The Ising ferromagnet in a field on a two-dimensional net with coordination 4, 5 and 6, from its Lee–Yang zeros

The infinite net has sites A, B, C and D in each cell (r₁,r₂). The bonds are A–B, A–B(1,0), A–C(1,−1), A–D, A–D(0,−1), B–C, B–D, B–D(0,−1), C–D, C–D(−1,0) and their translates, where a bare letter means cell 0. Relative to all spins up, each bond of unlike spins has weight u = e^(−2βJ) = 2/3, and each down spin z = e^(−2βh) = 1/2. Bound p = lim (ln Z)/N per site.

Bounds, including that on the zeros' angle, are rounded outwards (lower ones down, upper ones up). Gaps come from the printed numbers.

By Lee and Yang all zeros lie at z = e^(iθ), so p is the mean of g(x) = ½ ln(1/4 + (1/2)x) over x = 2 − 2cos θ in [0, 4], and g's derivatives alternate in sign. The cluster expansion p = Σ bₖzᵏ gives cₖ = ⟨cos kθ⟩ = −k bₖ, and then ⟨x⟩ = 2 − 2c₁, ⟨x²⟩ = 6 − 8c₁ + 2c₂, and so on.

A cell has one site of coordination 4, two sites of coordination 5 and one site of coordination 6, ten bonds, four triangles and five four-rings. Expanding the density of down spins on Weitz's tree of self-avoiding walks gives, per cell of four sites:
4b₁ = u⁴ + 2u⁵ + u⁶, so c₁ = −100/729
4b₂ = 2u⁷ + (7/2)u⁸ + 2u⁹ − 5u¹⁰ − 4u¹¹ − (1/2)u¹², so c₂ ≈ −0.08442
4b₃ = 2u⁹ + 8u¹⁰ + 10u¹¹ − (20/3)u¹² − 30u¹³ − 20u¹⁴ + (38/3)u¹⁵ + 19u¹⁶ + 6u¹⁷ + (1/3)u¹⁸, so c₃ ≈ −0.07237
4b₄ = 2u¹⁰ + 2u¹¹ + 17u¹² + 26u¹³ − 5u¹⁴ − 78u¹⁵ − (521/4)u¹⁶ − 30u¹⁷ + 165u¹⁸ + 184u¹⁹ + (1/2)u²⁰ − 96u²¹ − 50u²² − 8u²³ − (1/4)u²⁴, so c₄ ≈ −0.06656
4b₅ = 7u¹² + 16u¹³ + 20u¹⁴ + 48u¹⁵ + 18u¹⁶ − 188u¹⁷ − 431u¹⁸ − 358u¹⁹ + (1916/5)u²⁰ + 1296u²¹ + 915u²² − 726u²³ − 1429u²⁴ − (2368/5)u²⁵ + 412u²⁶ + 376u²⁷ + 105u²⁸ + 10u²⁹ + (1/5)u³⁰, so c₅ ≈ −0.05700
The next cₖ are about −0.0483, −0.0393, −0.0312, −0.0231.

For k = 0, 1, …, the moments mₖ = ⟨xᵏ⟩ begin 1, 1658/729, 3682118/531441, then about 23.2469, 81.6608, 294.649. The means of (4 − x)xᵏ begin 1258/729, 1152610/531441, then about 4.46728, 11.3269, 31.9947. These means, and the rules and series below, use the unrounded cₖ.

A Gauss, Radau or Lobatto rule replaces the spectrum by a few weighted nodes with the same moments up to order K, fixing none, one or both ends of x's range as nodes. The others are the roots of a polynomial that is orthogonal under the weight which vanishes at those ends. The rule integrates a Hermite interpolant of g, whose remainder has one sign, so rules with a node at 0 give lower bounds and the others upper bounds.
K = 1: Lobatto gives (629/1458) g(0) + (829/1458) g(4) ≈ −0.2990 + 0.2305, so p ≥ −0.069.
   Gauss gives g(1658/729), so p ≤ 0.164.
K = 2: Radau gives 0.2534 g(0) + 0.7466 g(3.046) ≈ −0.176 + 0.214, so p ≥ 0.038.
   Radau gives 0.62907 g(1.2568) + 0.3709 g(4) ≈ −0.0408 + 0.1504, so p ≤ 0.110.
K = 3: Lobatto gives 0.1682 g(0) + 0.5427 g(2.060) + 0.2891 g(4) ≈ −0.117 + 0.067 + 0.117, so p ≥ 0.067.
   Gauss, from the roots of x² − 4.2651x + 2.7717, gives 0.44679 g(0.79986) + 0.55321 g(3.4652) ≈ −0.09626 + 0.18931, so p ≤ 0.094.
K = 4: Radau, from the roots of x² − 5.0665x + 5.2132, gives 0.1187 g(0) + 0.4216 g(1.436) + 0.4597 g(3.631) ≈ −0.0823 − 0.0069 + 0.1667, so p ≥ 0.0775.
   Radau, from the roots of x² − 3.2802361x + 1.5339259, gives 0.3407226 g(0.5649151) + 0.432202 g(2.71532) + 0.2270757 g(4) ≈ −0.1073706 + 0.1026004 + 0.0920713, so p ≤ 0.0874.

Gaps are relative to the last row's midpoint, p ≈ 0.0837.
K | p ≥ | p ≤ | gap/p
5 | 0.0812 | 0.0852 | 4.8%
6 | 0.0827 | 0.0844 | 2.0%
7 | 0.08330 | 0.08399 | 0.82%
8 | 0.08355 | 0.08385 | 0.36%
9 | 0.08366 | 0.08379 | 0.16%
These rules and 9 exact moments took 4 s. Up to K = 1 the lower rules don't beat the trivial p ≥ 0. The cluster expansion begins with about 0.06859 + 0.01055 + 0.003016 + 0.001040 ≈ 0.08320. Over a range of z, K = 8 gives:
z | p ≥ | p ≤
1/10 | 0.014165 | 0.014166
1/4 | 0.037386 | 0.037388
1/2 | 0.08355 | 0.08385
3/4 | 0.1412 | 0.1496
9/10 | 0.169 | 0.207

The magnetization is M = ⟨(3/4)/(1/4 + (1/2)x)⟩. That function's derivatives have the opposite signs, so the K = 9 rules swap sides and give 0.7873 ≤ M ≤ 0.7898. The lowest node of the upper rule for p, x = 0.2135, proves that zeros come within 0.467 radians of z = 1.